Three-index conditions on a few orbitals: HCPH⁻, (6e, 6o)

The model geometry is planar Cs, with these bond lengths in Å: C–P 1.70; C–H1 1.13; P–H2 1.47. Angles: H1–C–P 101°, H2–P–C 102°. Dihedral: H1–C–P–H2 180°. H is the Coulomb Hamiltonian of 6 electrons in the 6 natural orbitals of a ¹A′ CASSCF/def2-SVP solution, with 9 inner orbitals (8 a′, 1 a″) kept full. This finite model is defined by its integrals in double precision, and its lower bounds say nothing about the continuum.

Orbitals (Cs labels; main atomic weights):
1 (a′): σ(P–H2); H2 1s 47%, P 3p 42%
2 (a′): σ(C–P); P 3p 44%, C 2p 42%
3 (a″): π(C–P); P 3p 64%, C 2p 35%
4 (a″): π*(C–P); C 2p 63%, P 3p 35%
5 (a′): σ*(C–P); P 3p 38%, C 2p 30%
6 (a′): σ*(P–H2); P 3p 46%, H2 1s 42%

The determinant Φ with occupations |222000⟩ lies at −379.5176 hartree. E is H's lowest singlet eigenvalue, in millihartree (mEh) from there, and −E will be called the correlation energy. On which orbitals must T1 and T2′ be imposed to mend the DQG lower bound?

Energy bounds are rounded outwards (lower ones down, upper ones up). The gaps and percentages that follow come from the printed numbers.

⟨H⟩ is linear in the one- and two-electron density matrices (the moments), so its minimum under conditions that every state obeys is a lower bound, here certified in interval arithmetic. The minimizing moments are called the optimum. With annihilators a, occupations n = a†a and their total N, ⟨B†B⟩ ≥ 0 for any linear combination B of monomials aa (D), a†a† (Q) or a†a (G). For aaa (T1) or a†aa (T2), the three-electron terms cancel in ⟨B†B + BB†⟩ ≥ 0. T2′ is ⟨B†B + CC†⟩ ≥ 0, where C is of type a†aa and B adds single annihilators to it. The moments are spin-invariant, and obey the sum rules ⟨X(N − 6)⟩ = ⟨XS_z⟩ = 0 for X = 1 or a†a.

Full CI (95 ¹A′ functions) gives a state Ψ with the leading weights |222000⟩ 0.938, |220200⟩ 0.029, |211110⟩ 0.012, |022002⟩ 0.0076, |202020⟩ 0.0047, |112002⟩ 0.0022 and occupations 1.978, 1.971, 1.925, 0.076, 0.028, 0.023. Ψ proves E ≤ −64.8094 and is numerically exact, so a lower bound's gap to that is its own slack. DQG gives E ≥ −68.04 in 0.04 s, a gap of 3.2306 mEh, or 5.0% of the correlation energy.

Restricted to k orbitals, T1 and T2′ are matrices with one row for each operator, or k(2k² − k + 1) spin-adapted rows. The DQG optimum, with (uncertified) occupations 1.975, 1.970, 1.918, 0.082, 0.031, 0.025, violates them by over 10⁻⁵ on 5 of the 15 pairs, 19 of the 20 triples and 15 of the 15 quadruples of orbitals. An eigenvalue is the least value of a condition's mean square over B with coefficients of norm 1. Each line below adds the conditions on one of the most violated sets to DQG, or on all sets of a size at once, as separate matrices.
orbitals | rows | lowest eigenvalue | E ≥ | DQG gap closed
{5,6} | 14 | −0.00035 | −68.03 | 0.3%
{1,2} | 14 | −0.00022 | −68.04 | 0%
{2,3,4} | 48 | −0.0026 | −67.86 | 5.6%
{2,4,6} | 48 | −0.0026 | −68.03 | 0.3%
{3,4,5} | 48 | −0.0018 | −67.94 | 3.1%
{2,3,4,5} | 116 | −0.0071 | −67.47 | 18%
{2,3,4,6} | 116 | −0.0051 | −67.71 | 10%
{1,2,5,6} | 116 | −0.0043 | −67.17 | 27%
{1,2,4,6} | 116 | −0.0038 | −67.86 | 5.6%
all pairs | 210 | – | −68.03 | 0.3%
all triples | 960 | – | −67.51 | 16%
all quadruples | 1740 | – | −66.387 | 51%

Now grow the best of those quadruples, 1 [σ(P–H2)], 2 [σ(C–P)], 5 [σ*(C–P)] and 6 [σ*(P–H2)], by adding each time the orbital that exposes the lowest eigenvalue. The DQG optimum violates T1 on the set. For B = a₆↑a₅↑a₂↑ (braces are anticommutators), {B†, B} = n₂↑n₅↑n₆↑ + (1−n₂↑)(1−n₅↑)(1−n₆↑) = 1 − n₂↑ − n₅↑ − n₆↑ + n₂↑n₅↑ + n₂↑n₆↑ + n₅↑n₆↑ has the mean 0.0007 in Ψ, but −0.0009 in that optimum.
The DQG optimum violates T2′ on the set. Take B₁ = a†₂↓a₅↑a₂↑ and B₂ = a†₁↓a₅↑a₂↑.
rounded mean of | Ψ | DQG
{B₁†, B₁} = n₂↑(1−n₂↓)n₅↑ + (1−n₂↑)n₂↓(1−n₅↑) = n₂↓ − n₂↑n₂↓ + n₂↑n₅↑ − n₂↓n₅↑ | 0.0023 | 0.0011
{B₂†, B₂} = (1−n₁↓)n₂↑n₅↑ + n₁↓(1−n₂↑)(1−n₅↑) | 0.0018 | 0.0009
{B₁†, B₂} = −[n₂↑n₅↑ − (1−n₂↑)(1−n₅↑)]a†₁↓a₂↓ = (1 − n₂↑ − n₅↑)a†₁↓a₂↓ | −0.0009 | −0.0020
In the last column the cross term's size exceeds the Cauchy–Schwarz limit √(0.0011×0.0009) = 0.0010. For B = B₁ + B₂, ⟨B†B + BB†⟩ = 0.0011 + 0.0009 − 2×0.0020 = −0.0020, against 0.0023 in Ψ. With 116 rows on {1,2,5,6} (0.09 s), E ≥ −67.17: 27% of the DQG gap is closed.

Adding orbital 3 or 4 would expose an eigenvalue of −0.0021 or −0.0041, so 4 [π*(C–P)] is next. The previous optimum violates T1 on the enlarged set. Take B₁ = a₅↑a₄↓a₁↑ and B₂ = a₅↑a₄↓a₂↑.
rounded mean of | Ψ | optimum
{B₁†, B₁} = n₁↑n₄↓n₅↑ + (1−n₁↑)(1−n₄↓)(1−n₅↑) = 1 − n₁↑ − n₄↓ − n₅↑ + n₁↑n₄↓ + n₁↑n₅↑ + n₄↓n₅↑ | 0.0141 | 0.0126
{B₂†, B₂} = n₂↑n₄↓n₅↑ + (1−n₂↑)(1−n₄↓)(1−n₅↑) | 0.0026 | 0.0013
{B₁†, B₂} = [n₄↓n₅↑ − (1−n₄↓)(1−n₅↑)]a†₁↑a₂↑ = −(1 − n₄↓ − n₅↑)a†₁↑a₂↑ | 0.0048 | 0.0047
In the last column the cross term's size exceeds the Cauchy–Schwarz limit √(0.0126×0.0013) = 0.0040. For B = B₁ − 3B₂, ⟨B†B + BB†⟩ = 0.0126 + 9×0.0013 − 6×0.0047 = −0.0039, against 0.0087 in Ψ.
The previous optimum violates T2′ on the enlarged set. Take B₁ = a†₄↓a₆↑a₂↑ and B₂ = a†₄↓a₆↑a₁↑.
rounded mean of | Ψ | optimum
{B₁†, B₁} = n₂↑(1−n₄↓)n₆↑ + (1−n₂↑)n₄↓(1−n₆↑) = n₄↓ − n₂↑n₄↓ + n₂↑n₆↑ − n₄↓n₆↑ | 0.0140 | 0.0124
{B₂†, B₂} = n₁↑(1−n₄↓)n₆↑ + (1−n₁↑)n₄↓(1−n₆↑) | 0.0020 | 0.0010
{B₁†, B₂} = [(1−n₄↓)n₆↑ − n₄↓(1−n₆↑)]a†₂↑a₁↑ = −(n₄↓ − n₆↑)a†₂↑a₁↑ | −0.0049 | −0.0048
In the last column the cross term's size exceeds the Cauchy–Schwarz limit √(0.0124×0.0010) = 0.0035. For B = B₁ + 2B₂, ⟨B†B + BB†⟩ = 0.0124 + 4×0.0010 − 4×0.0048 = −0.0028, against 0.0024 in Ψ. With 230 rows on {1,2,4,5,6} (0.2 s), E ≥ −66.564: 46% of the DQG gap is closed.

Orbital 3 [π(C–P)] comes last. The previous optimum violates T1 on the enlarged set. Take B₁ = a₅↑a₃↑a₂↓ and B₂ = a₄↑a₃↓a₃↑.
rounded mean of | Ψ | optimum
{B₁†, B₁} = n₂↓n₃↑n₅↑ + (1−n₂↓)(1−n₃↑)(1−n₅↑) = 1 − n₂↓ − n₃↑ − n₅↑ + n₂↓n₃↑ + n₂↓n₅↑ + n₃↑n₅↑ | 0.0094 | 0.0092
{B₂†, B₂} = n₃↑n₃↓n₄↑ + (1−n₃↑)(1−n₃↓)(1−n₄↑) | 0.0008 | 0.0004
{B₁†, B₂} = −[n₃↑ + (1−n₃↑)]a†₂↓a†₅↑a₄↑a₃↓ = −a†₂↓a†₅↑a₄↑a₃↓ | −0.0024 | −0.0034
In the last column the cross term's size exceeds the Cauchy–Schwarz limit √(0.0092×0.0004) = 0.0019. For B = B₁ + 2B₂, ⟨B†B + BB†⟩ = 0.0092 + 4×0.0004 − 4×0.0034 = −0.0028, against 0.0030 in Ψ.
The previous optimum violates T2′ on the enlarged set. Take B₁ = a†₄↓a₅↑a₄↑ and B₂ = a†₂↓a₄↑a₃↑.
rounded mean of | Ψ | optimum
{B₁†, B₁} = n₄↑(1−n₄↓)n₅↑ + (1−n₄↑)n₄↓(1−n₅↑) = n₄↓ − n₄↑n₄↓ + n₄↑n₅↑ − n₄↓n₅↑ | 0.0049 | 0.0043
{B₂†, B₂} = (1−n₂↓)n₃↑n₄↑ + n₂↓(1−n₃↑)(1−n₄↑) | 0.0009 | 0.0006
{B₁†, B₂} = −[n₄↑ + (1−n₄↑)]a†₂↓a†₅↑a₄↓a₃↑ = −a†₂↓a†₅↑a₄↓a₃↑ | 0.0018 | 0.0028
In the last column the cross term's size exceeds the Cauchy–Schwarz limit √(0.0043×0.0006) = 0.0016. For B = B₁ − 2B₂, ⟨B†B + BB†⟩ = 0.0043 + 4×0.0006 − 4×0.0028 = −0.0045, against 0.0013 in Ψ. With 402 rows on {1,2,3,4,5,6} (0.4 s), E ≥ −64.9234: 96% of the DQG gap is closed, and 0.1140 mEh (0.18% of the correlation energy) is left.

Leaving one orbital out loses part of the full gain, from DQG to T1 and T2′ on all orbitals:
orbital | occupation in Ψ | E ≥ | share of the full gain lost
1 [σ(P–H2)] | 1.978 | −66.96 | 65%
2 [σ(C–P)] | 1.971 | −66.98 | 66%
3 [π(C–P)] | 1.925 | −66.564 | 53%
4 [π*(C–P)] | 0.076 | −66.534 | 52%
5 [σ*(C–P)] | 0.028 | −66.96 | 65%
6 [σ*(P–H2)] | 0.023 | −66.616 | 54%